Testing twelve moments of four fermion modes

The c are fermion operators, and n = c†c. Does any state have these means?
  (a) ⟨n₁⟩ = 0.2, ⟨n₂⟩ = 0.5, ⟨n₄⟩ = 0.8, ⟨n₁n₂⟩ = 0.1, ⟨n₁n₃⟩ = 0.1, ⟨n₁n₄⟩ = 0, ⟨n₂n₄⟩ = 0.4, ⟨n₃n₄⟩ = 0.4, ⟨n₁c†₂c₃⟩ = −0.1, ⟨n₂c†₁c₄⟩ = 0.2, ⟨n₄c†₂c₃⟩ = −0.4, ⟨c†₁c†₃c₄c₂⟩ = 0.2
  (b) ⟨n₁⟩ = 0.44, ⟨n₂⟩ = 0.34, ⟨n₄⟩ = 0.66, ⟨n₁n₂⟩ = 0, ⟨n₁n₃⟩ = 0.02, ⟨n₁n₄⟩ = 0.22, ⟨n₂n₄⟩ = 0.22, ⟨n₃n₄⟩ = 0.42, ⟨n₁c†₂c₃⟩ = 0.3, ⟨n₂c†₁c₄⟩ = −0.1, ⟨n₄c†₂c₃⟩ = 0.08, ⟨c†₁c†₃c₄c₂⟩ = 0.32
  (c) ⟨n₁⟩ = 1, ⟨n₂⟩ = 0.1, ⟨n₄⟩ = 0.6, ⟨n₁n₂⟩ = 0.1, ⟨n₁n₃⟩ = 0.3, ⟨n₁n₄⟩ = 0.1, ⟨n₂n₄⟩ = 0.1, ⟨n₃n₄⟩ = 0.3, ⟨n₁c†₂c₃⟩ = −0.3, ⟨n₂c†₁c₄⟩ = 0.2, ⟨n₄c†₂c₃⟩ = −0.1, ⟨c†₁c†₃c₄c₂⟩ = 0
  (d) ⟨n₁⟩ = 0.52, ⟨n₂⟩ = 0.74, ⟨n₄⟩ = 0.6, ⟨n₁n₂⟩ = 0.16, ⟨n₁n₃⟩ = 0, ⟨n₁n₄⟩ = 0.16, ⟨n₂n₄⟩ = 0.04, ⟨n₃n₄⟩ = 0.3, ⟨n₁c†₂c₃⟩ = 0, ⟨n₂c†₁c₄⟩ = −0.32, ⟨n₄c†₂c₃⟩ = 0, ⟨c†₁c†₃c₄c₂⟩ = 0.1

(a) For A = x₁·c†₁c₄c₂ + x₂·c†₁c₄c₃ + x₃·n₂c₃ + x₄·c†₄c₃c₁ with real x, every state has ⟨A†A + AA†⟩ = xᵀMx ≥ 0 (the T2 condition). Here Mᵢⱼ is the real part of ⟨Oᵢ†Oⱼ + OⱼOᵢ†⟩, for the operators O in A. The given means are real, so the adjoint of each operator has the same mean:
  M₁₁ = ⟨n₁⟩ − ⟨n₁n₂⟩ − ⟨n₁n₄⟩ + ⟨n₂n₄⟩; M₁₂ = −⟨n₁c†₂c₃⟩ + ⟨n₄c†₂c₃⟩; M₁₃ = ⟨c†₁c†₃c₄c₂⟩; M₁₄ = 0
  M₂₂ = ⟨n₁⟩ − ⟨n₁n₃⟩ − ⟨n₁n₄⟩ + ⟨n₃n₄⟩; M₂₃ = ⟨n₂c†₁c₄⟩; M₂₄ = 0
  M₃₃ = ⟨n₂⟩; M₃₄ = −⟨n₂c†₁c₄⟩
  M₄₄ = ⟨n₄⟩ + ⟨n₁n₃⟩ − ⟨n₁n₄⟩ − ⟨n₃n₄⟩
With the given numbers, M = [[0.5, −0.3, 0.2, 0], [−0.3, 0.5, 0.2, 0], [0.2, 0.2, 0.5, −0.2], [0, 0, −0.2, 0.5]]. No principal 2 × 2 minor is negative. Completing squares,
  10xᵀMx = (1/5)(−2x₃ + 5x₄)² + (1/5)(5x₁ − 3x₂ + 2x₃)² + (16/5)(x₂ + x₃)² + (1/5)x₃².

No square has a negative coefficient, which proves nothing by itself. But the means are those of |1100⟩ − |1010⟩ − 2|0101⟩ + 2|0011⟩ (created in the order of the modes), of squared norm 10.

(b) With the given numbers, M = [[0.44, −0.22, 0.32, 0], [−0.22, 0.62, −0.1, 0], [0.32, −0.1, 0.34, 0.1], [0, 0, 0.1, 0.04]]. Completing squares,
  50xᵀMx = (1/2)(5x₃ + 2x₄)² + (1/18)(32x₁ − 10x₂ + 9x₃)² + (1/2061)(61x₁ + 229x₂)² − (8403/229)x₁².

The squared forms are independent, so a negative coefficient makes xᵀMx negative for some x, and no state has these means. For example, A = −n₂c₃ + c†₁c₄c₂ + 2c†₄c₃c₁ demands ⟨n₁⟩ + ⟨n₂⟩ + 4⟨n₄⟩ − ⟨n₁n₂⟩ + 4⟨n₁n₃⟩ − 5⟨n₁n₄⟩ + ⟨n₂n₄⟩ − 4⟨n₃n₄⟩ + 4⟨n₂c†₁c₄⟩ − 2⟨c†₁c†₃c₄c₂⟩ ≥ 0, but 0.44 + 0.34 + 4·0.66 + 4·0.02 − 5·0.22 + 0.22 − 4·0.42 + 4·(−0.1) − 2·0.32 = −0.1.

(c) With the given numbers, M = [[0.9, 0.2, 0, 0], [0.2, 0.9, 0.2, 0], [0, 0.2, 0.1, −0.2], [0, 0, −0.2, 0.5]]. Completing squares,
  10xᵀMx = (1/5)(−2x₃ + 5x₄)² + (1/5)(10x₂ + x₃)² + (1/9)(9x₁ + 2x₂)² − (103/9)x₂².

No state has these means: A = −3n₂c₃ + c†₁c₄c₃ − c†₄c₃c₁ demands ⟨n₁⟩ + 9⟨n₂⟩ + ⟨n₄⟩ − 2⟨n₁n₄⟩ − 12⟨n₂c†₁c₄⟩ ≥ 0, but 1 + 9·0.1 + 0.6 − 2·0.1 − 12·0.2 = −0.1.

(d) With the given numbers, M = [[0.24, 0, 0.1, 0], [0, 0.66, −0.32, 0], [0.1, −0.32, 0.74, 0.32], [0, 0, 0.32, 0.14]]. Completing squares,
  50xᵀMx = (1/7)(16x₃ + 7x₄)² + (1/12)(12x₁ + 5x₃)² + (1/33)(33x₂ − 16x₃)² − (2899/308)x₃².

No state has these means: A = −2n₂c₃ + c†₁c₄c₂ − c†₁c₄c₃ + 3c†₄c₃c₁ demands 2⟨n₁⟩ + 4⟨n₂⟩ + 9⟨n₄⟩ − ⟨n₁n₂⟩ + 8⟨n₁n₃⟩ − 11⟨n₁n₄⟩ + ⟨n₂n₄⟩ − 8⟨n₃n₄⟩ + 2⟨n₁c†₂c₃⟩ + 16⟨n₂c†₁c₄⟩ − 2⟨n₄c†₂c₃⟩ − 4⟨c†₁c†₃c₄c₂⟩ ≥ 0, but 2·0.52 + 4·0.74 + 9·0.6 − 0.16 − 11·0.16 + 0.04 − 8·0.3 + 16·(−0.32) − 4·0.1 = −0.4.